Weighted clusters for a compass–Heisenberg-type model on a 1/8-depleted square lattice, K = (1, 1, 1), J = 0.5

Spins 1/2 with Pauli matrices σ = (X, Y, Z) sit on an infinite square lattice with 1/8 of its sites removed. Its 2D cell has seven sites (A, B, C, D1 to D4), and D3(−1,0) is D3 shifted by (−1,0) cells. Each cell's twelve bonds form three symmetry classes:
class 1, K₁ = 1: x-bonds A–D2, A–D3(−1,0); y-bonds A–D1, A–D4 (making four-arm stars)
class 2, K₂ = 1: x-bonds B–D1, B–D4(1,−1); y-bonds B–D2(0,−1), B–D3 (making four-arm stars)
class 3, K₃ = 1: x-bonds C–D2, C–D3; y-bonds C–D1, C–D4(1,0) (making four-arm stars)
H = Σ K σᵞᵢσᵞⱼ + J Σ σᵢ·σⱼ counts each bond once, with J = 0.5. Here γ is the bond's own axis. Bound the ground-state energy per site, e.

Bounds are rounded outwards (lower ones down, upper ones up). Unless stated otherwise, gaps and percentages come from the printed numbers.

Let k₁, k₂, k₃ be the means of ⟨σᵞσᵞ⟩ over each class and c₁, c₂, c₃ those of ⟨σ·σ⟩ over each class. Then e = (4/7)k₁ + (4/7)k₂ + (4/7)k₃ + (2/7)c₁ + (2/7)c₂ + (2/7)c₃. A symmetry that permutes the bonds' axes permutes X, Y and Z with them, by a rotation that includes time reversal if the permutation is odd. One bond is diagonal in Bell states, with levels −2.5, −0.5, 1.5, 1.5. Term by term, e ≥ −(12/7) × 2.5 > −4.2858.

Any state bounds e from above. These repeat a unit along the given cell vectors, perhaps with commuting or disjoint gates on top, so that interval arithmetic can evaluate them on the infinite lattice.
optimized unit | repeated by | e ≤
seven unentangled spins | (1,0) (0,1) | −1.7379
seven spins with 12 commuting gates exp(−iθSᶻSᶻ), one a bond, in local axes | (1,0) (0,1) | −2.0700
one 14-site cluster | (2,0) (0,1) | −2.0324
one 14-site cluster joined by three 4-site gates | (2,0) (0,1) | −2.1128

For Anderson's cluster bound, spread one cell's total couplings, 4 for k₁, 4 for k₂, 4 for k₃, 2 for c₁, 2 for c₂ and 2 for c₃, over the matching terms in a cluster, to make an operator W. Averaged over its symmetry copies, ⟨W⟩ = 7e in the ground state, so e ≥ λ/7 for its lowest eigenvalue λ. The weights can be tuned, and other terms added with weights that cancel over equivalent places, since neither changes that average. These are five of 35 clusters tried with tuned weights, each the best trade-off of bound and simplicity in its size range, except IV, picked as a weaker contrast:
I, a square with two of its six neighbours: A, D1, C, D2, B, B(0,1)
II, D1 with its three neighbours and four further sites: D1, A, B, C, D2, D3, D2(0,−1), D3(−1,0)
III, D1 with its three neighbours and seven further sites: D1, A, B, C, D2, D3, D2(0,−1), D3(−1,0), D4, D4(1,0), B(0,1)
IV, B with its four neighbours and six further sites: B, D1, D3, D2(0,−1), D4(1,−1), C, C(0,−1), A, A(1,0), A(0,−1), A(1,−1)
V, C with its four neighbours and eight further sites: C, D1, D2, D3, D4(1,0), A, A(1,0), B, B(0,1), D1(0,1), D2(0,−1), D3(0,1), D4(1,−1)

The table has certified lower bounds on e, with the number of free weights in brackets. The gap is from a row's best bound to the best trial state's energy, relative to that energy's magnitude, 2.1128.
cluster | sites | bonds by class | equal weights | tuned weights | added pair terms | added four-site terms | gap | seconds
I | 6 | 2+2+2 | −2.4814 | none free | −2.4736 (1) | none free | 17% | <0.1
II | 8 | 3+3+3 | −2.4440 | −2.3726 (12) | −2.3529 (30) | not run | 11% | 0.3
III | 11 | 4+5+4 | −2.3102 | −2.2553 (20) | −2.2336 (98) | not run | 5.7% | 25
IV | 11 | 4+4+4 | −2.3925 | none free | −2.3648 (1) | not run | 12% | 0.6
V | 13 | 4+8+4 | −2.3227 | −2.2755 (2) | −2.2674 (7) | not run | 7.3% | 21
On III, tuned weights close 28% of the gap from −2.3102 and added pair terms 11%. The 11 sites of III beat the 13 of V by 0.0338.

Number the sites of V from 1 to 13. Each row's terms share its weight evenly.
for | terms | equal weight | mean in a ground state of that W | tuned weight
k₁ | 2–6, 3–6, 4–7, 5–7 | 4 | −0.684 | 4
k₂ | 2–8, 3–9, 4–8, 5–9 | 2 | −0.409 | 4.3
k₂ | 8–11, 8–13, 9–10, 9–12 | 2 | −0.664 | −0.3
k₃ | 1–2, 1–3, 1–4, 1–5 | 4 | −0.568 | 4
c₁ | 2–6, 3–6, 4–7, 5–7 | 2 | −1.830 | 2
c₂ | 2–8, 3–9, 4–8, 5–9 | 1 | −0.997 | 1
c₂ | 8–11, 8–13, 9–10, 9–12 | 1 | −1.701 | 1
c₃ | 1–2, 1–3, 1–4, 1–5 | 2 | −1.375 | 2
Equal weights let c₂ be −1.701 on 8–11 but −0.997 on the equivalent 2–8. Tuning gives these two terms the weights 0.25 and 0.25, and both means become −1.343 in a mixture of the tuned W's lowest states. With these rounded weights, interval Cholesky factorization proves W ≥ −15.9284, so e ≥ −2.2755.

That optimum still tells apart operators that the lattice makes equivalent. Added terms equalize the sets (a) and (b) in turn, each the best of up to four tried, using two of the five further free weights.
set | added terms | mean just before its turn | weight
(a) | X₂X₄, X₃X₅, Y₂Y₄, Y₃Y₅ | 0.378 | −0.76
(a) | X₁₀X₁₂, X₁₁X₁₃, Y₁₀Y₁₂, Y₁₁Y₁₃ | 0.527 | 0.76
(b) | X₄X₈, X₃X₉, Y₂Y₈, Y₅Y₉ | −0.529 | −0.98
(b) | X₈X₁₁, X₉X₁₂, Y₈Y₁₃, Y₉Y₁₀ | −0.500 | 0.98
The eight earlier weights are now 4, 3.02, 0.98, 4, 2, 1.66, 0.34, 2. With this rounding, W ≥ −15.8751, so e ≥ −2.2679, a gain of 0.0076. With unrounded weights, the two steps bring 75% and 25% of the gain. The table's −2.2674 comes from a separate certificate, with all seven free weights tuned to seven decimals.

The best lower bound is the table's entry for III with added pair terms, whose certificate isn't printed. So −2.2336 ≤ e ≤ −2.1128, which is 0.3749 to 0.4957 below the unentangled state's −1.7379. Diagonalizing 14 sites with periods (1,1) (1,−1) gives an uncertified −2.1819.
uncertified mean | optimum of cluster III | best trial state | difference × coefficient in e
k₁ | −0.5797 | −0.5655 | 0.0081
k₂ | −0.5906 | −0.5362 | 0.0311
k₃ | −0.5796 | −0.5756 | 0.0023
c₁ | −1.3687 | −1.3347 | 0.0097
c₂ | −1.5543 | −1.3408 | 0.0610
c₃ | −1.3946 | −1.3648 | 0.0085
The last column adds up to 0.1207, which differs from cluster III's gap of 0.1208 owing to rounding.

Retuning cluster III, without added terms, at other values of J gives these bounds, beside some of its uncertified means:
J | e ≥ | c₁ | c₂ | c₃
−0.1 | −1.0659 | 0.09 | 0.36 | 0.12
0.1 | −1.2728 | −1.30 | −1.55 | −1.30
0.3 | −1.7587 | −1.37 | −1.57 | −1.37
0.7 | −2.7562 | −1.40 | −1.59 | −1.41
0.9 | −3.2595 | −1.41 | −1.59 | −1.41
1.3 | −4.2701 | −1.42 | −1.59 | −1.42
Used as a trial state at another J, the original ground state has energy e + ((4/7)c₁ + (4/7)c₂ + (4/7)c₃)(J − 0.5), which can't be below that row's bound. Since e ≤ −2.1128, J = 1.3 gives (4/7)c₁ + (4/7)c₂ + (4/7)c₃ ≥ (−4.2701 + 2.1128)/0.8 ≥ −2.697 and J = 0.1 gives (4/7)c₁ + (4/7)c₂ + (4/7)c₃ ≤ (−1.2728 + 2.1128)/(−0.4) ≤ −2.100.